The dipole moment μ_z of fulminic acid from energy bounds alone

Fulminic acid, HCNO, is linear, in the order H–C–N–O along z. It has C–H = 1.07 Å, C–N = 1.17 Å and N–O = 1.20 Å. Ĥ is the Coulomb Hamiltonian of 8 electrons (14 more are frozen) in 9 orbitals: 1π⁴ 2π⁴ of Hartree–Fock (RHF) in cc-pVDZ, and the 5 virtual combinations closest to the STO-3G space. Its rounded integrals define a finite-basis problem, not the continuum one. Energies are in mEh, with totals counted from E(RHF) = −167.642 Eh. The Fock levels are 1π −675 (52% on N), 2π −401 (54% on O), 3π 266 (47% on C), 8σ 402 (40% on C), 9σ 670 (36% on O) and 10σ 1286 (44% on C). Percentages are uncertified weights of orbitals on atoms and, below, of vectors in excitations i → a of the RHF determinant (only the largest are listed).

ψ is the lowest of 1386 ¹A₁ states (in C₂v), and A is the dipole moment μ_z, Σqz over all charges q, about the centre of nuclear charge (in D). Operators are projected on these states. Enclose ⟨A⟩ in ψ from the concavity of the lowest energy of Ĥ + λA, using a sharp floor under the second level and these trial states, found anew at each λ in fixed orbitals: Ritz vectors in the Hartree–Fock determinant's Krylov spaces. Bounds are rounded outwards. Widths are taken from the printed bounds; other table entries, intermediate steps and diagnostics use unrounded values.

As exceptions, the worked example's bounds on ⟨A⟩, its δ, each λ* and ratios quoted in the text come from the printed numbers. The Ritz bound U is rounded up, and Temple's L down.

Shell by shell, RHF gives 3.683 (frozen electrons) − 4×1.199 (1π) − 4×0.749 (2π) ≈ −4.11. A's spectrum lies between A₋ = −25.2 and A₊ = 52.9. With ψ as a trial state, the lowest ¹A₁ level of Ĥ + λ(A + 4.1) obeys E₀(λ) ≤ E₀(0) + λ(⟨A⟩ + 4.1). So ⟨A⟩ is enclosed by a Ritz bound U ≥ E₀(0) and Temple's L = E − σ²/(β − E) ≤ E₀(±λ), where E and σ are a trial state's mean energy and spread. β is the second level (at λ = 0, 94% 2π → 3π) rounded down, and is proved by an untimed Cholesky factorization after lifting the lowest state. λ is in mEh per D.

Krylov 6 (6 functions) has U = −96.14. At λ = 5, L = −95.048 − 15.716²/(228 + 95.048) ≈ −95.82, so ⟨A⟩ ≥ −4.1 + (−95.82 + 96.14)/5 ≈ −4.1. At λ = −5, L = −100.252 − 22.176²/(203 + 100.252) ≈ −101.88, so ⟨A⟩ ≤ −4.1 + (−96.14 + 101.88)/5 ≈ −2.9.
λ | E | σ | β | L | ⟨A⟩
−20 | −131.22 | 27.8 | 146 | −134.00 | ≤ −2.2
−10 | −107.44 | 24.8 | 186 | −109.55 | ≤ −2.7
−5 | −100.25 | 22.2 | 203 | −101.88 | ≤ −2.9
−2 | −97.42 | 20.1 | 212 | −98.74 | ≤ −2.8
−1 | −96.73 | 19.4 | 214 | −97.94 | ≤ −2.3
0 | −96.15 | 18.7 | 217 | −97.27 | –
1 | −95.69 | 18.0 | 219 | −96.73 | ≥ −4.7
2 | −95.35 | 17.3 | 222 | −96.31 | ≥ −4.2
5 | −95.05 | 15.7 | 228 | −95.82 | ≥ −4.1
10 | −96.84 | 15.0 | 236 | −97.52 | ≥ −4.3
20 | −108.63 | 21.9 | 241 | −110.00 | ≥ −4.8

Summed over excited states, the uncertified curvature −E₀″(0) is χ = 2×5.32²/539 (69% 2π → 3π) + 2×2.27²/750 (58% 1π → 3π) + … ≈ 0.120. If the uncertainty δ = U − L(0) = 1.13 and χ stayed constant, ±λ would give a width of 2δ/λ + χλ, which is least, 1.0, at λ* = √(2.26/0.120) ≈ 4.3. Of the actual 1.2, rounding aside, about 56% comes from curvature, 36% from the errors of L and the rest from the error of U. Upper bounds E cannot replace L: doing so at λ = ±0.1 would claim [−3.5892, −3.5771], and miss the true −3.5702.

For each trial space, trying round λ in a range set by λ*, the excitation gap and A's spread, and with the width in units of 0.540, the distance from RHF's −4.110 to the uncertified true −3.570:
trial | dimension | ms each | δ | λ* | best λ tried | lower | upper | width
RHF | 1 | <0.1 | 600 | 100 | 50, −20 | A₋ | 49 | 140
Krylov 2 | 2 | 2 | 67 | 33 | ±20 | −10 | 3 | 24
Krylov 4 | 4 | 4 | 5.2 | 9.3 | ±10 | −4.7 | −2.1 | 4.8
Krylov 6 | 6 | 5 | 1.1 | 4.3 | ±5 | −4.1 | −2.9 | 2.2
Krylov 8 | 8 | 7 | 0.21 | 1.9 | ±2 | −3.79 | −3.34 | 0.83
Krylov 12 | 12 | 10 | 0.0053 | 0.30 | ±0.2 | −3.609 | −3.531 | 0.14
Krylov 16 | 16 | 13 | 0.00011 | 0.043 | ±0.05 | −3.576 | −3.564 | 0.022

From Krylov 6 to Krylov 16, δ shrinks 10000-fold and the width 100-fold. The RHF value, −4.1102, is first excluded by Krylov 6, and Krylov 16 proves that correlation in this space raises ⟨A⟩ by 0.534 to 0.547 D. ⟨A⟩ is negative, as Krylov 4 is the first to prove, so that the O end is the negative one. Of the uncertified shift, 0.540, changes of occupation (chiefly 1π −0.045, 2π −0.110, 3π +0.150, 8σ +0.003 and 9σ +0.002) supply 0.485. The other 0.055 is off-diagonal, A_pq times the density matrix, with its largest terms from 2π–3π (4×3.74×0.0244 ≈ 0.37) and 1π–2π (4×3.81×(−0.0175) ≈ −0.27).

Varying N–O, with new orbitals but λ kept near its best value above, Krylov 16 gives:
N–O | RHF value | β − U | δ | λ | lower | upper
1.20 Å | −4.11 | 313 | 0.00011 | ±0.05 | −3.576 | −3.564
1.40 Å | −5.47 | 329 | 0.00038 | ±0.1 | −5.121 | −5.101
1.60 Å | −5.58 | 312 | 0.00063 | ±0.1 | −5.407 | −5.385
1.90 Å | −4.75 | 125 | 0.0039 | ±0.2 | −4.520 | −4.468

So ⟨A⟩ is lower at 1.60 Å than at any other value shown.